Temple and Lehmann bounds for a sum of two powers in two dimensions, |m| = 1

In the continuum in two dimensions, H = −∇² + V(r) (ħ = 1, mass ½), with V(r) = r² − 0.2/√r. Bound the lowest level E with |m| = 1, using N-term polynomials in r times r^(3/2) e^(−1.5r) or in r² times r^(3/2) e^(−0.5r²) as reduced radial functions. Errors are relative to the kinetic energy.

Bounds are rounded outwards (lower ones down, upper ones up), and Temple's parameter ρ is rounded down. Errors and the gap come from the printed numbers.

Temple's bound, E ≥ ⟨H⟩ − σ²/(ρ − ⟨H⟩) with σ² = ⟨H²⟩ − ⟨H⟩², follows from (H − E)(H − ρ) ≥ 0. It needs a ρ above ⟨H⟩ and no higher than the rest of this sector's spectrum. Interval arithmetic shows V + 0.75/r² ≥ 505.02327 + 0.0014784525/sinh²(0.045r) − 505.2375 sech²(0.045r). That Pöschl–Teller potential, a constant plus α²s(s − 1)/sinh²(αr) − α²b(b + 1) sech²(αr) with α = 0.045, s = 1.49 and b = 499, adds −α²(b − s − 2n)² to that constant for n nodes. It therefore has its second level at 505.02327 − (0.045·495.51)² ≈ 7.825, so take ρ = 7.8. For reference, node counting gives 3.81586997 < E < 3.81586999, with a kinetic energy near 2.02. The tables give the N-term Ritz upper bound, that state's variance and Temple bound, and Lehmann's lower bound. Brackets give errors from the middle of the node count's interval.

For u = r^(3/2) e^(−1.5r), Hu/u = 4.5/r − 0.2/√r − 2.25 + r². ⟨1/r⟩ = 1, ⟨1/√r⟩ = 5√3 √π/16 ≈ 0.959369 and ⟨r²⟩ = 20/9 ≈ 2.22222, so ⟨H⟩ ≈ 4.28035. The square is 20.25/r² − 1.8/r^(3/2) − 20.21/r + 0.9/√r + 5.0625 + 9r − 0.4r^(3/2) − 4.5r² + r⁴, so ⟨H²⟩ ≈ 30.3750 − 2.0722 − 20.2100 + 0.8634 + 5.0625 + 12.0000 − 0.6716 − 10.0000 + 10.3704 ≈ 25.7175 and σ² ≈ 7.396. Temple subtracts 7.396/3.520 ≈ 2.101.
With u normalized and ru added, the matrices of 1, H and H² are S ≈ [[1, 1.33333], [1.33333, 2.22222]], H ≈ [[4.28035, 5.72059], [5.72059, 12.0346]] and G ≈ [[25.7175, 28.5254], [28.5254, 90.8198]]. From the unrounded entries, Ritz's equation is λ² − 14.1560λ + 42.2709 ≈ 0. Lehmann's bound, the best Temple bound in the span, is the root below ρ of det(G − ρH − λ(H − ρS)), here λ² − 30.5685λ + 72.5763 ≈ 0.
N | Ritz | its σ² | its Temple bound | Lehmann
1 | 4.281 (23%) | 7.40 | 2.17 (81%) | 2.17 (81%)
2 | 4.281 (23%) | 7.46 | 2.16 (82%) | 2.59 (61%)
3 | 3.94 (6.1%) | 1.83 | 3.46 (18%) | 3.63 (9.2%)
4 | 3.846 (1.5%) | 1.19 | 3.54 (14%) | 3.723 (4.6%)
6 | 3.827 (0.55%) | 0.390 | 3.728 (4.3%) | 3.790 (1.3%)
8 | 3.8176 (0.086%) | 0.134 | 3.783 (1.6%) | 3.8066 (0.46%)
At N = 8 (90 ms), the Ritz state's innermost 1% of probability carries 76% of σ², and its outermost 1% carries 9%.

For u = r^(3/2) e^(−0.5r²), Hu/u = 4 − 0.2/√r. ⟨1/√r⟩ ≈ 0.9190625, so ⟨H⟩ ≈ 3.8161875. The square is 0.04/r − 1.6/√r + 16, so ⟨H²⟩ ≈ 0.035449 − 1.470500 + 16.000000 ≈ 14.564949 and σ² ≈ 0.001662. Temple subtracts 0.001662/3.984 ≈ 0.0004172.
Adding r²u gives S ≈ [[1, 2], [2, 6]], H ≈ [[3.81619, 7.67833], [7.67833, 31.1154]] and G ≈ [[14.5649, 29.6636], [29.6636, 183.126]]. From the unrounded entries, Ritz's equation is λ² − 11.6496074λ + 29.8927433 ≈ 0. Lehmann's is λ² − 11.7146028λ + 30.1401306 ≈ 0.
N | Ritz | its σ² | its Temple bound | Lehmann
1 | 3.816188 (0.016%) | 0.001662 | 3.815770 (0.0049%) | 3.815770 (0.0049%)
2 | 3.815925 (0.0027%) | 0.000625 | 3.81576 (0.0054%) | 3.815770 (0.0049%)
3 | 3.8158893 (0.00096%) | 0.000344 | 3.815802 (0.0034%) | 3.815803 (0.0033%)
4 | 3.8158792 (0.00046%) | 0.000224 | 3.815822 (0.0024%) | 3.815823 (0.0023%)
6 | 3.8158733 (0.00016%) | 0.000122 | 3.815842 (0.0014%) | 3.815842 (0.0014%)
8 | 3.8158716 (0.000080%) | 0.0000795 | 3.815851 (0.00094%) | 3.815851 (0.00094%)
At N = 8 (60 ms), the Ritz state's innermost 1% of probability carries 69% of σ², and its outermost 1% carries 6%. The node count's ρ = 7.83 would take Lehmann's bound to 3.815852 (0.00089%).

With ρ = 7.8, the tables give at best 3.815851 ≤ E ≤ 3.8158716, a gap of 0.0010%.